Quantum bond vibrations in a C₂₇H₁₅⁺ skeleton with seven six-membered rings

In a Su–Schrieffer–Heeger model without Coulomb terms, 26 π electrons in all, each of spin ½, move on 27 carbon atoms, bonded along 1–2–3–4–5–6–7–8–9–10–11–12–13–14–15–16–7, 1–24–23–4, 6–21–22–23, 10–27–26–25–12, 11–16, 14–20–19–18–17–15, 17–21. The one-electron matrix h has −t on each of the 33 bonds, and each t is the coordinate of its own untruncated oscillator, with the potential (t − 1)²/κ and the quantum ω. In units of an unstrained bond's hopping, κ = 1 and ω = 0.2. Enclose the ground energy E, counted from the free oscillators' zero-point energy.

Bounds are rounded outwards (lower ones down, upper ones up), and both terms of a bond's energy are rounded so as to lower it. The tables' gaps come from the printed numbers.

At t = 1, det(x + h) = x(x − 1)(x + 1)(x²⁴ − 32x²² + 445x²⁰ − 3548x¹⁸ + 18019x¹⁶ − 61238x¹⁴ + 142331x¹² − 226992x¹⁰ + 245147x⁸ − 173495x⁶ + 75543x⁴ − 17881x² + 1696). The occupied Hückel levels are −2.641, −2.336, −2.121, −1.955, −1.608, −1.530, −1.369, −1.234, −1.131, −1.000, −0.912, −0.745, −0.504, which before rounding give −38.174. A Lewis structure that doubles 2–3, 4–5, 6–7, 8–9, 10–27, 11–16, 12–13, 14–20, 15–17, 18–19, 21–22, 23–24, 25–26, at t = 2, gives E ≤ −13·3 = −39.

At any geometry the electrons' energy is at least −tr|X| − μ, with X = h − μ, and tr|X| ≤ tr(A + XA⁻¹X)/2 for every matrix A > 0. That is quadratic in the t's, so H lies above a set of softened harmonic oscillators. For μ = 0 and a diagonal A, each atom adds −A/2. A bond gains −ct², with c the mean of 1/A on its two atoms, and its ground energy is −c/(1 − κc) + (ω/2)(√(1 − κc) − 1).
A = 2.6, as in McClelland's bound, gives E ≥ −27·1.3 − 33(0.625 + 0.0216) = −56.4378. Better, take A = 2.4 on the 15 atoms with two bonds and 2.8 on the twelve atoms with three bonds:
eight bonds of type 2–2: c = 5/12, 1 − κc = 7/12, energy −0.7143 − 0.0237
14 bonds of type 2–3: c = 65/168, 1 − κc = 103/168, energy −0.6311 − 0.0217
eleven bonds of type 3–3: c = 5/14, 1 − κc = 9/14, energy −0.5556 − 0.0199
So E ≥ −(15·2.4 + 12·2.8)/2 − 8·0.738 − 14·0.6528 − 11·0.5755 = −56.1737.

From above, relaxing the bonds to t = 1 + κp, with p the bond order, moves the levels to −4.07, −3.67, −3.35, −3.08, −2.59, −2.45, −2.21, −1.99, −1.77, −1.56, −1.46, −1.24, −0.93, at an elastic cost of 11.315. From the unrounded levels, that determinant gives E ≤ −49.447, and mixing in states with one phonon and one electron–hole pair gives E ≤ −49.706 (60 ms). The unrounded levels' HOMO–LUMO gap goes from 0.504 to 0.932. The tables give upper minus lower bound relative to the upper bound's gain over Hückel, here 11.532. The choice A = |X|, with μ at the Fermi level, makes the inequality exact at one geometry. At the relaxed one its diagonal is 2.20, 2.20, 2.14, 2.49, 2.05, 2.45, 2.37, 2.18, 2.11, 2.49, 2.42, 2.51, 1.95, 2.51, 2.39, 2.43, 2.44, 2.09, 2.23, 2.09, 2.44, 2.07, 2.48, 2.14, 2.06, 2.24, 2.06. The first two rows are worked above, and each later bound is a separate certificate with a full matrix A.
A | E ≥ | gap
a number | −56.4378 | 58%
by number of bonds | −56.1737 | 56%
|X| with every t ≈ 1.58 | −51.419 | 15%
|X| at the relaxed geometry | −50.753 | 9.1%
optimized (70 ms) | −50.637 | 8.1%

At the relaxed geometry the comparison potential touches the true one and is convex, so for classical nuclei that geometry is the global minimum (to 10⁻⁶ in energy). The optimized A leaves frequencies of 0.47 to 0.80 times ω. Against the determinant it loses 1.190, 6.1% of that in the potential's minimum and 93.9% in zero-point energy, while the phonon admixture gains 0.259. Uncertified:
bonds | Hückel p | relaxed t | mean t in the lower bound
1–2 | 0.60 | 1.54 | 1.55
1–24, 2–3 | 0.73 | 1.77 | 1.74
3–4 | 0.55 | 1.51 | 1.51
4–5 | 0.58 | 1.57 | 1.56
4–23 | 0.50 | 1.53 | 1.51
5–6 | 0.64 | 1.68 | 1.65
6–7 | 0.45 | 1.41 | 1.41
6–21 | 0.50 | 1.50 | 1.49
7–8, 22–23 | 0.57 | 1.56 | 1.55
7–16 | 0.54 | 1.57 | 1.54
8–9 | 0.72 | 1.75 | 1.73
9–10 | 0.53 | 1.50 | 1.50
10–11 | 0.53 | 1.54 | 1.53
10–27 | 0.56 | 1.57 | 1.56
11–12 | 0.50 | 1.49 | 1.48
11–16 | 0.54 | 1.54 | 1.53
12–13 | 0.58 | 1.59 | 1.57
12–25 | 0.55 | 1.54 | 1.53
13–14 | 0.57 | 1.58 | 1.57
14–15 | 0.51 | 1.52 | 1.50
14–20 | 0.55 | 1.53 | 1.52
15–16 | 0.50 | 1.48 | 1.48
15–17 | 0.55 | 1.56 | 1.54
17–18 | 0.61 | 1.65 | 1.62
17–21 | 0.42 | 1.37 | 1.38
18–19 | 0.64 | 1.61 | 1.62
19–20 | 0.69 | 1.72 | 1.69
21–22 | 0.66 | 1.70 | 1.66
23–24 | 0.55 | 1.52 | 1.52
25–26 | 0.67 | 1.68 | 1.67
26–27 | 0.66 | 1.66 | 1.65

one change | range of relaxed t | E ≥, relaxed A | E ≥, optimized A | E ≤ | gap
ω = 0.03 | as above | −49.644 | −49.639 | −49.491 | 1.3%
ω = 0.3 | as above | −51.406 | −51.183 | −49.814 | 12%
ω = 0.5 | as above | −52.711 | −52.221 | −50.005 | 19%
ω = 1 | as above | −55.974 | −54.612 | −50.382 | 35%
κ = 0.1 | 1.04 to 1.07 | −39.459 | −39.456 | −39.337 | 10%
κ = 0.2 | 1.08 to 1.15 | −40.733 | −40.725 | −40.497 | 9.8%
κ = 0.3 | 1.12 to 1.22 | −42.001 | −41.984 | −41.653 | 9.5%
κ = 1.2 | 1.43 to 1.94 | −53.257 | −53.080 | −52.001 | 7.8%
κ = 1.5 | 1.51 to 2.20 | unstable | −56.735 | −55.443 | 7.5%